Two qubits with XX coupling, and one mode with anisotropic coupling

With Pauli matrices X, Y, Z and an untruncated oscillator a, in units of a's quantum,
H = 0.25(Z₁ + Z₂) + 0.5X₁X₂ + a†a + [(0.8(X₁ − X₂) + 0.4i(Y₁ − Y₂))a† + h.c.].
Bound the ground energy E from below, by sums of squares and by constraints on the ground state's moments.

Bounds are rounded outwards (lower ones down, upper ones up). Gaps and percentages come from the printed numbers, unless stated otherwise.

H is real and commutes with Z₁Z₂(−1)^(a†a) and the relabelling (2 → 1, 1 → 2, a → −a). A Ritz state with up to 16 quanta gives E ≤ −3.16476, which is S ≈ 2.46 below the uncoupled level at −0.707. Dropping the square A†A with A = 0.8(X₁ − X₂) + 0.4i(Y₁ − Y₂) + a leaves −1.6 + 0.89(Z₁ + Z₂) + 1.78X₁X₂ + 0.32Y₁Y₂, so E ≥ −3.9022, a gap of 0.30 S.

Any other squares A†A may be dropped too, if what remains acts on the qubits alone. Letting A combine a, a† and qubit operators of the same symmetry gives −3.3189, closing 79% of that gap. Further terms in A, the best pair first, with the runners-up in brackets:
X₁X₂a and X₁X₂a†: −3.3105, 80% closed (in their place, the pair with Z₁Z₂a would reach about −3.3108 and that with Y₁Y₂a −3.3117).

Pruned and rounded, such a certificate is H = R + Σ Qᵢⱼvᵢ†vⱼ, with Q positive semidefinite and given by its lower triangle:
v = (X₁ − X₂, i(Y₁ − Y₂), X₁Z₂ − Z₁X₂, a, a†),
Q = [0.657; −0.06, 0.264; 0.052, −0.222, 0.188; 0.604, 0.201, −0.169, 0.813; 0.196, −0.199, 0.169, 0, 0.187].
Expanding reproduces H's terms with oscillators, here up to adjoints and relabelling:
X₁a: 0.604 + 0.196 = 0.8
iY₁a: −0.201 − 0.199 = −0.4
a†a: 0.813 + 0.187 = 1
X₁Z₂a: −0.169 + 0.169 = 0
What remains is R = −2.405 + 0.026(Z₁ + Z₂) + 0.926X₁X₂ + 0.904Y₁Y₂ − 0.888Z₁Z₂, whose lowest eigenvalue gives E ≥ −3.35. This short version closes 75% of the first gap.

Allowing every A that is linear in the oscillator is the same as minimizing ⟨H⟩ over moments of degree 2 with all ⟨A†A⟩ ≥ 0, and gives −3.1781. An eigenstate also has ⟨[H, O]⟩ = 0, which that optimum violates. Of the most violated cases, these four gain most, with shares from unrounded bounds:
[H, X₁Z₂a] = −0.8Z₂ + 0.4(X₁X₂ + Z₁Z₂) + 0.8iX₁Y₂ − iY₂a − X₁Z₂a + 0.5iY₁Z₂a − 0.8(X₁X₂a² − X₁X₂a†a + Z₁Z₂a² − Z₁Z₂a†a) + 1.6i(X₁Y₂a² + X₁Y₂a†a) has the mean −0.13. Imposed alone, it closes under 1% of what is left.
[H, iY₁a] = 0.4 − 0.8Z₁ + 0.8iY₁X₂ − 0.4Y₁Y₂ + 0.5X₁a − iY₁a − Z₁X₂a − 1.6(Z₁a² + Z₁a†a) has the mean 0.15. Imposed alone, it closes under 1% of what is left.
[H, iY₁Z₂a] = 0.4Z₂ + 0.4iY₁X₂ − 0.8(Y₁Y₂ + Z₁Z₂) + 0.5X₁Z₂a − iY₁Z₂a − 0.8i(Y₁X₂a² − Y₁X₂a†a) − 1.6(Y₁Y₂a² + Y₁Y₂a†a + Z₁Z₂a² + Z₁Z₂a†a) has the mean 0.0015. Imposed alone, it closes under 1% of what is left.
[H, X₁a] = −0.8 + 0.4Z₁ + 0.8X₁X₂ + 0.4iX₁Y₂ − X₁a + 0.5iY₁a − 0.8(Z₁a² − Z₁a†a) has the mean 0.075. Imposed alone, it closes under 1% of what is left.
A ground state has ⟨O†[H, O]⟩ ≥ 0 as well, since O cannot lower its energy. One case limits the fourth moment:
O = a²: ⟨1.6(X₁a†²a − X₂a†²a) + 0.8i(Y₁a†²a − Y₂a†²a) + 2a†²a²⟩ ≤ 0.

In the table O runs over the products whose commutator fits the degree, and ⟨Oᵢ†[H, Oⱼ]⟩ is a positive matrix.
constraints | moments | lower bound | gap/S | time
degree 2: squares | 19 | −3.1781 | 0.0054 | 10 ms
and [H, O] | 19 | −3.1781 | 0.0054 | 20 ms
and O†[H, O] | 19 | −3.1781 | 0.0054 | 40 ms
degree 4: squares alone | 44 | −3.1781 | 0.0054 | 30 ms
and O†[H, O] for O = a² | 44 | −3.1781 | 0.0054 | 30 ms
and [H, O] | 44 | −3.1699 | 0.0021 | 30 ms
and O†[H, O] | 44 | −3.16506* | 1.2e-4 | 80 ms
*Proved, but the solver was too inaccurate to tell whether these constraints give more.
Squares of degree 4 alone gain nothing, as their quartic terms cannot cancel. The solver's residuals are bounded with the ground state's ‖aᵏψ‖ ≤ 2.4ᵏ, which follows from taking those powers for O. Maximizing ⟨H⟩ under the last row's constraints gives E ≤ −3.1568 with no trial state.

With ⟨H⟩ held below the Ritz bound, the sixth row encloses these moments of the equal mixture of ground states:
moment | first row's optimum (uncertified) | proved
⟨Z₁⟩ | −0.141 | [−0.15, −0.12]
⟨X₁X₂⟩ | −0.949 | [−0.96, −0.93]
⟨X₁a⟩ | −1.517 | [−1.53, −1.47]
⟨iY₁a⟩ | 0.105 | [0.08, 0.11]
⟨a²⟩ | 2.343 | [2.28, 2.38]
⟨a†a⟩ | 2.390 | [2.27, 2.41]